Replacing the long-range repulsion in a C₁₂H₁₀ hydrocarbon with one square and one hexagon by a short-range lower bound

The molecule is C₁₂H₁₀, with the SMILES C=CC1=C2C(=CC=CC2=C)C1=C. Its 12 carbons, numbered in that order, have one π orbital each, and the 13 bonds are 1–2–…–10, 11–12, 3–11, 4–9 and 5–11. The Hamiltonian is H = −t Σ hᵢⱼ + U Σ nᵢ↑nᵢ↓ + Σ Vᵢⱼ(nᵢ − 1)(nⱼ − 1), where hᵢⱼ = Σσ (c†ᵢσ cⱼσ + h.c.) hops along a bond. Here t = 2.4 eV and U = 11.26 eV. The geometry is idealized as flat, with bonds of 1.4 Å, regular rings, radial bonds from the rings and 120° angles in the chains; 1–2–3–4 is trans. The last sum has each pair of atoms once. At r Å apart, Vᵢⱼ is Ohno's form U/√(1 + (Ur/14.4)²) rounded to 0.01 eV, which at the shortest distances gives 7.59 eV at 1.40 Å, 6.11 eV at 1.98 Å and 5.25 eV at 2.425 Å.

E₀ is the lowest energy of this finite Pariser–Parr–Pople model with 12 π electrons. How much of the repulsion can a short-range model keep, while staying below it as an operator?

Bounds are rounded outwards (lower ones down, upper ones up), and the uniform repulsion W is rounded down. Errors come from the printed numbers.

Up to one-body terms the repulsion is ½Σᵢⱼ Vᵢⱼnᵢnⱼ, with Vᵢᵢ = U. Some of its rows are:
atom 1: 11.26, 7.59, 5.25, 3.60, 3.24, 2.48, 2.18, 2.28, 2.81, 2.70, 4.30, 4.06
atom 2: 7.59, 11.26, 7.59, 4.99, 3.98, 2.93, 2.61, 2.84, 3.76, 3.62, 4.99, 3.98
atom 3: 5.25, 7.59, 11.26, 7.59, 6.11, 4.01, 3.37, 3.57, 4.81, 4.01, 7.59, 4.99
atom 4: 3.60, 4.99, 7.59, 11.26, 7.59, 5.25, 4.68, 5.25, 7.59, 5.25, 6.11, 3.98
atom 5: 3.24, 3.98, 6.11, 7.59, 11.26, 7.59, 5.25, 4.68, 5.25, 3.67, 7.59, 4.99
atom 6: 2.48, 2.93, 4.01, 5.25, 7.59, 11.26, 7.59, 5.25, 4.68, 3.28, 4.81, 3.76

Put xᵢ = nᵢ − 1, so that Σxᵢ = 0; all eigenvalues below are on such neutral vectors. If V − W is positive semidefinite on them, dropping ½x·(V − W)x can only lower the energy. This is Onsager's argument, and it leaves the repulsion W and a one-body potential. The simpler model's ground state, tried in the full H, also gives an upper bound. A uniform on-site W can be as large as V's least eigenvalue, 1.533 eV, whose charge pattern is (0.05, −0.17, 0.41, −0.46, 0.43, −0.24, 0.18, −0.20, 0.33, −0.08, −0.38, 0.12). With W = 1.53 eV, the dropped term's mean in H's numerical ground state is spread over V's eigenvectors as follows.

eigenvalue v | ⟨x²⟩ along it | ½(v − 1.53)⟨x²⟩
1.533 | 0.7171 | 0.001
2.134 | 0.6237 | 0.188
2.363 | 0.6039 | 0.252
2.947 | 0.5556 | 0.394
3.414 | 0.5296 | 0.499
4.401 | 0.4318 | 0.620
5.580 | 0.2788 | 0.565
7.987 | 0.2011 | 0.649
9.919 | 0.1687 | 0.708
13.064 | 0.1079 | 0.622
18.621 | 0.0687 | 0.587

A small semidefinite program then chooses, for each of three ranges, a W that is positive semidefinite on neutral vectors and makes that mean nearly least, and V − W ⪰ 0 is checked exactly after rounding. The longest-ranged W is not shown. The table has each entry where some W isn't 0.

atom or pair | V | W on-site | W up to one bond
1 | 11.26 | 4.51 | 6.15
2 | 11.26 | 1.75 | 4.68
3 | 11.26 | 1.32 | 3.86
4 | 11.26 | 1.94 | 3.64
5 | 11.26 | 0.88 | 3.10
6 | 11.26 | 2.54 | 4.91
7 | 11.26 | 1.15 | 5.38
8 | 11.26 | 3.20 | 4.45
9 | 11.26 | 0.01 | 3.97
10 | 11.26 | 6.07 | 5.43
11 | 11.26 | 0.66 | 4.66
12 | 11.26 | 4.75 | 6.21
1–2 | 7.59 | 0 | 2.07
2–3 | 7.59 | 0 | 1.36
3–4 | 7.59 | 0 | 1.08
3–11 | 7.59 | 0 | 1.10
4–5 | 7.59 | 0 | 0.65
4–9 | 7.59 | 0 | 1.24
5–6 | 7.59 | 0 | 1.24
5–11 | 7.59 | 0 | 0.94
6–7 | 7.59 | 0 | 1.89
7–8 | 7.59 | 0 | 1.81
8–9 | 7.59 | 0 | 1.10
9–10 | 7.59 | 0 | 1.45
11–12 | 7.59 | 0 | 2.46

Each interacting model's energy is certified by Barta's inequality in Lieb's cone of spin-reflection-positive states, in about 5.3 s. The best determinant found, which breaks spin symmetry with |n↑ − n↓| up to 0.70, gives −24.459 eV, which is 1.704 eV above the last row's upper bound. Errors are measured from that bound, as shares of this correlation energy.

W | largest eigenvalue of V − W | dropped term's mean in H's state | Σ⟨nᵢ↑nᵢ↓⟩ in the simpler model | E₀ ≥ | E₀ ≤ | lower bound's error
none (Hartree) | 18.62 | 8.364 | 3.00 | −36.648 | −23.456 | 615%
uniform on-site | 17.09 | 5.085 | 2.67 | −32.307 | −24.690 | 361%
on-site | 16.30 | 3.673 | 2.43 | −30.524 | −25.253 | 256%
up to one bond | 10.97 | 1.656 | 2.32 | −27.997 | −25.942 | 108%
up to two bonds | 7.99 | 0.759 | 2.21 | −26.973 | −26.105 | 48%
all of V | 0.00 | 0.000 | 2.14 | −26.164 | −26.163 | –

Cutting V off in the fluctuations x, while keeping the one-body potential, isn't safe. Taking U alone or U and the bonds' Vᵢⱼ as W leaves least eigenvalues of −9.73 and −11.08 eV in V − W, and gives energies of about −15.229 and −40.952 eV, the first of which is above E₀.